Exactly solvable pieces for the SU(3) Heisenberg model on the J₁–J₂–J₃ simple cubic lattice, J = (1, 3/4, 1)

SU(3) spins, each with three colours, sit on the infinite J₁–J₂–J₃ simple cubic lattice. Its 3D cell has one site (A), and A(1,0,0) is A shifted by (1,0,0) cells. Each cell's 13 bonds form three symmetry classes:
class 1, J₁ = 1: A–A(1,0,0), A–A(0,1,0), A–A(0,0,1) (first neighbours, making a connected net)
class 2, J₂ = 3/4: A–A(1,1,0), A–A(1,−1,0), A–A(1,0,1), A–A(1,0,−1), A–A(0,1,1), A–A(0,1,−1) (second neighbours, making separate nets)
class 3, J₃ = 1: A–A(1,1,1), A–A(1,1,−1), A–A(1,−1,1), A–A(1,−1,−1) (third neighbours, making separate nets)
H = Σ J Pᵢⱼ counts each bond once, and Pᵢⱼ swaps two sites' colours. Bound the ground-state energy per site, e.

Decimal bounds are rounded outwards (lower ones down, upper ones up). Gaps and percentages come from the printed numbers.

Let pₖ be the mean of ⟨P⟩ over class k. The classes have 3, 6 and 4 bonds per site, so e = 3p₁ + (9/2)p₂ + 4p₃. An operator inequality on a small piece, averaged over its symmetry copies, constrains p₁, p₂ and p₃ in any state. Minimizing e under such constraints gives a lower bound. A piece's sites are numbered as listed. The sum C of all swaps within a set equals Σ (column − row) over the boxes of its Young diagram, which has at most three rows, and subsets' diagrams combine by the Littlewood–Richardson rule. Diagrams are given by row lengths, in the order of the C terms.

Single bonds allow −1 ≤ p₁, p₂, p₃ ≤ 1, so e ≥ −23/2, with the optimum p = (−1, −1, −1).

Stars.
(a) On the 14-arm star {A, A(1,0,0), A(−1,0,0), A(0,1,0), A(0,−1,0), A(0,0,1), A(0,0,−1), A(1,1,1), A(1,1,−1), A(1,−1,1), A(1,−1,−1), A(−1,1,1), A(−1,1,−1), A(−1,−1,1), A(−1,−1,−1)}, the sum of the 14 swaps = C(1…15) − C(2…15) has minimum −2, at [7,7,1] [7,7] (C = 33, 35), [8,6,1] [8,6] (C = 35, 37), [9,5,1] [9,5] (C = 39, 41) and others, and next −1. Its six class-1 and eight class-3 bonds give 6p₁ + 8p₃ ≥ −2, which the last optimum's −14 violates.
(b) On the 26-arm star {A, A(1,0,0), A(−1,0,0), A(0,1,0), A(0,−1,0), A(0,0,1), A(0,0,−1), A(1,1,0), A(1,−1,0), A(−1,1,0), A(−1,−1,0), A(1,0,1), A(1,0,−1), A(−1,0,1), A(−1,0,−1), A(0,1,1), A(0,1,−1), A(0,−1,1), A(0,−1,−1), A(1,1,1), A(1,1,−1), A(1,−1,1), A(1,−1,−1), A(−1,1,1), A(−1,1,−1), A(−1,−1,1), A(−1,−1,−1)}, the sum of the 26 swaps = C(1…27) − C(2…27) has minimum −2, at [13,13,1] [13,13] (C = 141, 143), [14,12,1] [14,12] (C = 143, 145), [15,11,1] [15,11] (C = 147, 149) and others, and next −1. Its six class-1, twelve class-2 and eight class-3 bonds give 6p₁ + 12p₂ + 8p₃ ≥ −2, which the last optimum's −26 violates.
By (a) and (b), e = (1/8)(6p₁ + 8p₃) + (3/8)(6p₁ + 12p₂ + 8p₃) ≥ −1/4 − 3/4 = −1, now at p = (0, 0, −1/4).

Simplices.
(c) On the 8-site simplex {A, A(1,0,0), A(0,−1,0), A(0,0,−1), A(1,−1,0), A(1,0,−1), A(0,−1,−1), A(1,−1,−1)}, the sum of the 28 swaps = C(1…8) has minimum 0, at [3,3,2], and next 2, at [4,2,2]. Its twelve class-1, twelve class-2 and four class-3 bonds give 12p₁ + 12p₂ + 4p₃ ≥ 0, which the last optimum's −1 violates.
The new optimum also rests on pieces of an earlier kind.
(d) On the eight-arm star {A, A(1,1,1), A(1,1,−1), A(1,−1,1), A(1,−1,−1), A(−1,1,1), A(−1,1,−1), A(−1,−1,1), A(−1,−1,−1)}, P₁₂+P₁₃+P₁₄+P₁₅+P₁₆+P₁₇+P₁₈+P₁₉ = C(1…9) − C(2…9) has minimum −2, at [4,4,1] [4,4] (C = 6, 8), [5,3,1] [5,3] (C = 8, 10), [6,2,1] [6,2] (C = 12, 14) and others, and next −1. Its eight bonds of class 3 give 8p₃ ≥ −2, which the last optimum's −2 just meets.
(e) On the 20-arm star {A, A(1,1,0), A(1,−1,0), A(−1,1,0), A(−1,−1,0), A(1,0,1), A(1,0,−1), A(−1,0,1), A(−1,0,−1), A(0,1,1), A(0,1,−1), A(0,−1,1), A(0,−1,−1), A(1,1,1), A(1,1,−1), A(1,−1,1), A(1,−1,−1), A(−1,1,1), A(−1,1,−1), A(−1,−1,1), A(−1,−1,−1)}, the sum of the 20 swaps = C(1…21) − C(2…21) has minimum −2, at [10,10,1] [10,10] (C = 78, 80), [11,9,1] [11,9] (C = 80, 82), [12,8,1] [12,8] (C = 84, 86) and others, and next −1. Its twelve class-2 and eight class-3 bonds give 12p₂ + 8p₃ ≥ −2, which the last optimum's −2 just meets.
By (d), (e) and (c), e = (1/4)(8p₃) + (1/8)(12p₂ + 8p₃) + (1/4)(12p₁ + 12p₂ + 4p₃) ≥ −1/2 − 1/4 = −3/4, now at p = (1/12, 0, −1/4).

Complete multipartite pieces gain nothing, as p = (1/12, 0, −1/4) still satisfies all 103 inequalities kept for these pieces, which aren't listed here.

Pieces with weighted inner bonds gain nothing, as p = (1/12, 0, −1/4) still satisfies all 3172 inequalities kept for these pieces, which aren't listed here.

Trial states give upper bounds.
A group of n sites, antisymmetrized in n colours, has P = −1 inside. Between groups of n and m sites with s colours in common, ⟨P⟩ = s/(nm).
Colour {A, A(0,0,1)} with 1,2, {A(0,1,0), A(0,1,−1)} with 2,3, {A(1,0,0), A(1,−1,0)} with 1,3 and {A(1,0,1), A(1,1,1)} with 1,3, and repeat by (2,0,0), (0,2,0) and (0,0,2). Then p₁ = (4 × (−1) + 12 × 1/4 + 8 × 1/2)/24 = 1/8, p₂ = (40 × 1/4 + 8 × 1/2)/48 = 7/24 and p₃ = 1/4, so e ≤ 43/16 = 2.6875.
Colour {A, A(1,0,0), A(0,1,−1)} with 1,2,3, and repeat by (1,1,−1), (1,0,1) and (0,1,1). Then p₁ = (−1 + 8 × 1/3)/9 = 5/27, p₂ = (−1 + 17 × 1/3)/18 = 7/27 and p₃ = (−1 + 11 × 1/3)/12 = 2/9, so e ≤ 47/18 < 2.6112.
Random colours have e = 23/6, and the second state gains 11/9 on that.

Each row keeps the pieces above it, except in the last column. Gaps run from the exact fractions above to the 47/18 of the second state, relative to that gain.
pieces added | inequalities kept for these pieces (the strongest for each left side) | e ≥ | gap | e ≥ from these and single bonds
single bonds | 6 | −11.5000 | 1155% | −11.5000
stars | 10 | −1.0000 | 295% | −1.0000
simplices | 12 | −0.7500 | 275% | −3.5000
complete multipartite pieces | 103 | −0.7500 | 275% | −1.8750
pieces with weighted inner bonds | 3172 | −0.7500 | 275% | −1.5303
The last column also rests on:
  6p₂ ≥ −2, from equal weights on the tetrahedron {A, A(1,1,0), A(1,0,−1), A(0,1,−1)}
  4p₃ ≥ −2, from equal weights on the square {A, A(2,0,0), A(1,1,1), A(1,1,−1)} (opposite corners first)
  8p₂ + 8p₃ ≥ −4, from equal weights on the complete bipartite graph of 4 + 4 sites {A, A(1,0,0), A(0,2,0), A(1,2,0), A(0,1,1), A(0,1,−1), A(1,1,1), A(1,1,−1)}
  12p₁ + 12p₂ + 3p₃ ≥ −1, from equal weights on the complete multipartite graph of 1 + 1 + 1 + 1 + 1 + 1 + 2 sites {A(1,0,0), A(0,1,0), A(0,0,1), A(1,1,0), A(1,0,1), A(0,1,1), A, A(1,1,1)}
  2p₁ + 12p₂ + 24p₃ ≥ −10, from weights 3 (1–4, 1–5, 1–6, 1–7, 2–4, 2–5, 2–6, 2–7, 3–4, 3–5, 3–6, 3–7) and 1 (1–2, 1–3) on the 7-site piece {A, A(1,0,0), A(−1,0,0), A(0,1,1), A(0,1,−1), A(0,−1,1), A(0,−1,−1)}
  8p₁ + 12p₂ + 4p₃ ≥ −2, from weights 1 (1–2, 1–3, 1–4, 1–5, 1–6, 1–7, 1–8, 2–3, 2–4, 2–5, 2–6, 2–7, 2–8, 3–4, 3–5, 3–6, 3–7, 3–8, 4–5, 4–6, 4–7, 4–8, 5–6, 7–8) on the 8-site piece {A, A(1,0,0), A(0,1,0), A(1,1,0), A(0,0,1), A(1,1,1), A(0,0,−1), A(1,1,−1)}
  48p₁ + 48p₂ + 15p₃ ≥ −3, from weights 5 (3–4, 3–5, 3–6, 3–7, 3–8, 4–5, 4–6, 4–7, 4–8, 5–6, 5–7, 5–8, 6–7, 6–8, 7–8) and 3 (1–3, 1–4, 1–5, 1–6, 1–7, 1–8, 2–3, 2–4, 2–5, 2–6, 2–7, 2–8) on the 8-site piece {A, A(1,1,1), A(1,0,0), A(0,1,0), A(0,0,1), A(1,1,0), A(1,0,1), A(0,1,1)}
  for simplices, e = 3p₃ + (1/4)(6p₂) + (1/4)(12p₁ + 12p₂ + 4p₃) ≥ −3 − 1/2 = −7/2
  for complete multipartite pieces, e = (7/16)(4p₃) + (3/16)(8p₂ + 8p₃) + (1/4)(12p₁ + 12p₂ + 3p₃) ≥ −7/8 − 3/4 − 1/4 = −15/8
  for pieces with weighted inner bonds, e = (20/157)(2p₁ + 12p₂ + 24p₃) + (71/1256)(8p₁ + 12p₂ + 4p₃) + (15/314)(48p₁ + 48p₂ + 15p₃) ≥ −200/157 − 71/628 − 45/314 = −961/628
Of the inequalities kept in all rows together, 3285 aren't printed above, as no bound in the table needs them.

So −0.7500 ≤ e ≤ 2.6112. The second state leaves slack 34/9 in (d), 62/9 in (e) and 56/9 in (c). Multiplied by 1/4, 1/8 and 1/4, that is 28%, 26% and 46% of the gap of 121/36. With e ≤ 47/18, single bonds and the lettered inequalities force p₁ ≥ −0.959; −0.834 ≤ p₂ ≤ 0.803; p₃ ≥ −0.250.

With unweighted pieces alone, the bound depends on the number of colours as follows:
colours | inequalities that decide | e ≥
2 | 8p₃ ≥ −1 (eight-arm star); 3p₁ + 6p₂ + p₃ ≥ 2 (5-site simplex); 9p₁ + 9p₂ + 3p₃ ≥ 6 (7-site simplex) | 13/8
3 | 8p₃ ≥ −2 (eight-arm star); 12p₂ + 8p₃ ≥ −2 (20-arm star); 12p₁ + 12p₂ + 4p₃ ≥ 0 (8-site simplex) | −3/4
4 | 6p₁ + 8p₃ ≥ −3 (14-arm star); 6p₁ + 12p₂ + 8p₃ ≥ −3 (26-arm star) | −3/2
5 | 6p₁ + 8p₃ ≥ −4 (14-arm star); 6p₁ + 12p₂ + 8p₃ ≥ −4 (26-arm star) | −2
6 | 6p₁ + 8p₃ ≥ −5 (14-arm star); 6p₁ + 12p₂ + 8p₃ ≥ −5 (26-arm star) | −5/2
8 | 6p₁ + 8p₃ ≥ −7 (14-arm star); 6p₁ + 12p₂ + 8p₃ ≥ −7 (26-arm star) | −7/2